The ground-state spin of Fe₈Ni₄ as a 12-site fragment of the face-centred cubic lattice

Sites 1, 3, 10, 12 are Ni²⁺ (s = 1); sites 2, 4…9, 11 are Fe³⁺ (s = 5/2). H = Σ J Sᵢ·Sⱼ over 27 bonds (model values, cm⁻¹):
J = 30 on 1–4, 1–5, 1–6, 3–4, 3–5, 3–7, 6–10, 7–12, 8–10, 8–12, 9–10, 9–12
J = 20 on 1–3, 2–6, 4–6, 4–7, 4–8, 5–6, 5–7, 5–9, 6–7, 6–8, 6–9, 7–8, 7–9, 7–11, 10–12
Without diagonalizing, which total spin from 0 to 24 has the least energy E(S)? M is the total Sᶻ.

Bounds are rounded outwards (lower ones down, upper ones up). Differences and the percentage come from the printed bounds.

Lieb–Mattis fails on the loop 1–3–4–1, with its 3 antiferromagnetic bonds. A best collinear state turns 2, 4, 5, 7, 10, 12 down and frustrates 1–3, 1–6, 4–7, 5–7, 6–8, 6–9, 7–12, 10–12, for an energy −2565 + 2×690 = −1185 and |M| = 0.

S(A) sums the spins on the sites A, and a ⊗ b → c gives the sizes of two spins and of their sum. In a coupled state Sᵢ acts as gᵢS(A) (projection theorem), with g = 1 at first. Joining A to B adds the energy K times the product S(A)·S(B), where K = Σ J gᵢgⱼ over the bonds between them:
  Align S(1,3) to 2: g = 1/2, inner bonds 20×1 = 20.
  Align S(2,7) to 5: g = 1/2.
  Align S(4,5) to 5: g = 1/2.
  Align S(6,11) to 5: g = 1/2.
  Align S(8,9) to 5: g = 1/2.
  Align S(10,12) to 2: g = 1/2, inner bonds 20×1 = 20.
  S(8,9) with S(10,12), 5 ⊗ 2 → 3: product (12 − 30 − 6)/2 = −12, K = 4×30×(1/2)×(1/2) = 30, energy −360; g scales by (30 − 12)/12 = 3/2 and −1/2.
  S(2,7) with S(6,11), 5 ⊗ 5 → 0: product (0 − 30 − 30)/2 = −30, K = 3×20×(1/2)×(1/2) = 15, energy −450.
  S(4,5) with S(8,9,10,12), 5 ⊗ 3 → 2: product (6 − 30 − 12)/2 = −18, K = 2×20×(1/2)×(3/4) = 15, energy −270; g scales by (30 − 18)/6 = 2 and −1.
  S(1,3) with S(4,5,8,9,10,12), 2 ⊗ 2 → 0: product (0 − 6 − 6)/2 = −6, K = 4×30×(1/2) = 60, energy −360.
So min E ≤ 2×20 − 2×360 − 450 − 270 = −1400, with S = 0. A matrix-product state certifies E(0) ≤ −1501.4. Any sector with a lower bound above that is out.

Split H − 196M into solvable pieces and their symmetry images, whose minima add up to a lower bound. M′ is a piece's own M:
  10 S₄·S₈ − 47M′ is least at 5/2 ⊗ 5/2 → 4: 10×1.25 − 47×4 = −175.5; likewise S₅·S₉
  4 S₄·S(1,3) − 14M′ is least at 5/2 ⊗ 2 → 5/2: 4×(−3) − 14×(5/2) = −47; likewise S₅·S(1,3), S₈·S(10,12) and S₉·S(10,12)
  10 S₆·S(1,2) − 28M′ is least at 5/2 ⊗ 7/2 → 2: 10×(−9.25) − 28×2 = −148.5; likewise S₆·S(2,10), S₇·S(3,11) and S₇·S(11,12)
  5 S(1,3,4)² − 35M′ is least at spin 5/2: 5×8.75 − 35×(5/2) = −43.75; likewise S(1,3,5)², S(8,10,12)² and S(9,10,12)²
  5 S(1,4,6)² − 20M′ is least at spin 1: 5×2 − 20×1 = −10 [8 images]
  5 S(4,6,7,8)² − 30M′ is least at spin 2: 5×6 − 30×2 = −30; likewise S(5,6,7,9)²
  6 S(1,3)·S(4,5) − 30M′ is least at 2 ⊗ 5 → 4: 6×(−8) − 30×4 = −168; likewise S(8,9)·S(10,12)
Bonds in several pieces get their full J: 2×10 = 20 on 1–3, 2–6, 4–6, 4–8, 6–7; 2×10 + 6 + 4 = 30 on 1–4; 3×10 = 30 on 1–6 (and bonds equivalent by symmetry). The pieces' fields total 2×35 + 30 + 28 + 2×20 + 2×14 = 196 on 1, 3, 10, 12; 2×28 = 56 on 2, 11; 47 + 35 + 2×30 + 2×20 + 14 = 196 on 4, 5, 8, 9; 2×30 + 2×28 + 4×20 = 196 on 6, 7. The field missing on single spins costs at most 2×140×(5/2) = 700. Subtract the squares' s(s+1) terms, 1385. The sum is −2×175.5 − 4×47 − 4×148.5 − 4×43.75 − 8×10 − 2×30 − 2×168 − 700 − 1385 = −3869, so at M = S, E(S) ≥ −3869 + 196S. That reaches −1501.4 at S ≈ 12.08, and excludes S ≥ 13.

A moment bound minimizes ⟨H⟩ requiring only ⟨O†O⟩ ≥ 0 for spin polynomials O of a given degree (at degree 3, scalars and vectors on connected sites), and that S² acts as S(S+1) in the moments used. Optimality adds two facts about a sector's lowest state: ⟨[H, Sᵢ·Sⱼ×Sₖ]⟩ = 0, and ⟨[O, [H, O]]⟩ ≥ 0 for O = Σ c Sᵢ·Sⱼ. Certified bounds on E(S) (costs are for S = 0), with a dash where one wasn't run:
S | multiplets | degree 1 (18 moments, <0.1 s) ≥ | degree 2 (405, 0.3 s) ≥ | + optimality (405, 0.6 s) ≥ | + degree 3 (2948, 18 s) ≥ | trial ≤
0 | 186,652 | −1958.1 | −1516.2 | −1513.3 | −1502.4 | −1501.4
1 | 541,038 | −1956.9 | −1517.3 | −1514.5 | −1502.6 | −1495.7
2 | 841,710 | −1954.2 | −1518.1 | −1515.0 | −1500.9 | −1489.6
3 | 1,062,327 | −1949.4 | −1518.0 | −1514.6 | −1498.2 | −1485.7
4 | 1,188,633 | −1941.8 | −1516.0 | −1512.3 | −1494.6 | −1482.8
5 | 1,219,658 | −1930.2 | −1509.6 | −1505.9 | −1487.9 | –
6 | 1,166,434 | −1912.4 | −1494.6 | – | – | –
7 | 1,048,716 | −1885.7 | −1466.1 | – | – | –
8 | 890,604 | −1846.8 | −1420.6 | – | – | –
9 | 716,130 | −1792.9 | −1355.7 | – | – | –
10 | 545,706 | −1722.2 | −1270.1 | – | – | –
11 | 393,965 | −1633.8 | −1164.0 | – | – | –
12 | 269,107 | −1527.3 | −1037.8 | – | – | –
The spins not listed are already excluded.

Degree 1 removes none; degree 2 removes S = 6 to 12; optimality removes none; degree 3 removes S = 2 to 5. E(0) is enclosed to 1 cm⁻¹ (0.067% of 1501.4). The bounds don't decide between S = 0 and 1. The trial energy for S = 1 is 5.7 cm⁻¹ above that for 0, and E(1) is enclosed to 6.9.

Uncertified, symmetrized ⟨Sᵢ·Sⱼ⟩ at S = 0 in the last relaxation (trial state in brackets), for one bond of each symmetry class: 0.49 (0.49) on 1–3, −2.53 (−2.53) on 1–4, −1.37 (−1.36) on 1–6, −7.59 (−7.58) on 2–6, −0.13 (−0.14) on 4–6, −7.43 (−7.41) on 4–8, −6.45 (−6.44) on 6–7.